Is (K⁺, K⁺, μ⁻) bound?

With rounded mass ratios and Coulomb forces alone, (K⁺, K⁺, μ⁻) has masses 14/3, 14/3 and 1 and charges 1, 1 and −1. In the 3D continuum (ħ = 1),
H = 3p₁²/28 + 3p₂²/28 + p₃²/2 + 1/r₁₂ − 1/r₁₃ − 1/r₂₃.
E is the bottom of the spectrum at zero total momentum, with no exchange symmetry imposed.

Final and intermediate bounds are rounded outwards (lower ones down, upper ones up), with their coefficients rounded in the safe direction and the limit on ε down. Percentages come from the printed numbers.

1. The threshold. The atom 13 has reduced mass 14/17 and energy −7/17, so binding means E < −7/17 ≈ −0.41176.

2. One exponential. Any state's mean energy bounds E from above. Put r₁₂ = x + y, r₁₃ = x + z, r₂₃ = y + z, with volume r₁₂r₁₃r₂₃ dx dy dz. For the weight exp(−αx − βy − γz), let Π = αβγ. In units of 1/Π³, the overlap (the integral of 1) is 2(α + β + γ)(αβ + αγ + βγ) − 4Π, and the integral of 1/r₁₂ is 2α²β² + (α + β + γ)Π. By parts, ψ = e^(−F) has ⟨p²⟩ = ⟨∇²F⟩/2. Between two exponentials with exponents a, b and a′, b′ at a particle, its p² gives (a + b)(a′ + b′) − (ab′ + a′b)(1 − cos θ), with θ the angle there, and the integral of 1 − cos θ₁ is 4α²(β + γ). Take ψ = exp(−r₁₂/2 − 13r₂₃/2).
ψ² has (α, β, γ) = (1, 14, 13), Π = 182 and overlap 2·28·209 − 4·182 = 10976. 1/r₁₂ gives 2·14² + 5096 = 5488, 1/r₁₃ gives 2·13² + 5096 = 5434 and 1/r₂₃ gives 2·182² + 5096 = 71344.
Then p₁² gives (1/2)·5488 = 2744, p₂² gives (1/2)·5488 + (13/2)·71344 = 466480 and p₃² gives (13/2)·71344 = 463736. The kinetic energy is (3/28)·2744 + (3/28)·466480 + (1/2)·463736 = 282142 and the net attraction is −5488 + 5434 + 71344 = 71290.
Multiplying the exponents by λ gives ⟨H⟩ ≤ 25.7054λ² − 6.49508λ. At λ ≈ 0.1263, E ≤ −6.49508²/(4·25.7054) ≤ −0.41028. That is 0.36% above −7/17.

3. Two exponentials. Take ψ = φ + χ, with φ = exp(−r₁₂ − 10r₁₃ − 2r₂₃) and χ = exp(−r₁₂ − 2r₁₃ − 10r₂₃).
φ² has (α, β, γ) = (22, 6, 24), Π = 3168 and overlap 2·52·804 − 4·3168 = 70944. 1/r₁₂ gives 2·132² + 164736 = 199584, 1/r₁₃ gives 2·528² + 164736 = 722304 and 1/r₂₃ gives 2·144² + 164736 = 206208.
Then p₁² gives 199584 + 10·722304 = 7422624, p₂² gives 199584 + 2·206208 = 612000 and p₃² gives 10·722304 + 2·206208 = 7635456. The kinetic energy is (3/28)·7422624 + (3/28)·612000 + (1/2)·7635456 = 32750064/7 and the net attraction is −199584 + 722304 + 206208 = 728928.
φχ has (α, β, γ) = (14, 14, 24), Π = 4704 and overlap 2·52·868 − 4·4704 = 71456. 1/r₁₂ gives 2·196² + 244608 = 321440, 1/r₁₃ gives 2·336² + 244608 = 470400 and 1/r₂₃ gives 2·336² + 244608 = 470400. The three 1 − cos θ give 29792, 29792 and 64512.
Then p₁² gives 33·71456 − 12·29792 = 2000544, p₂² gives 33·71456 − 12·29792 = 2000544 and p₃² gives 144·71456 − 104·64512 = 3580416. The kinetic energy is (3/28)·2000544 + (3/28)·2000544 + (1/2)·3580416 = 2218896 and the net attraction is −321440 + 470400 + 470400 = 619360.
χ² mirrors φ², so φχ counts with the relative weight (33/49)³ ≈ 0.3054595. The sums are about 92770.9 for the norm, 5356360 for the kinetic energy and 918117 for the attraction.
Multiplying the exponents by λ gives ⟨H⟩ ≤ 57.7376λ² − 9.89660λ. At λ ≈ 0.08570, E ≤ −9.89660²/(4·57.7376) ≤ −0.42408.

Result: E ≤ −0.42408. The system is bound by at least 0.42408 − 7/17 ≥ 0.01231, or about 3.0% of the atom's binding energy, which step 2's state missed. A large basis gives −0.44457 (uncertified), so the proof finds about 38% of the binding.
Step 3's state has ⟨1/r₁₂⟩ ≤ 0.276, ⟨1/r₁₃⟩ ≈ 0.562 and ⟨1/r₂₃⟩ ≈ 0.562. So it stays below −7/17 while the coefficient of 1/r₁₂ is under 1 + 0.01231/0.276 ≥ 1.044. Its symmetry also makes ⟨H⟩ the same for the inverse masses 3/14 ± ε, whose threshold is −(1/2)/(17/14 − ε). Since 17/14 − (1/2)/0.42408 > 0.035, those bind for all ε ≤ 0.035.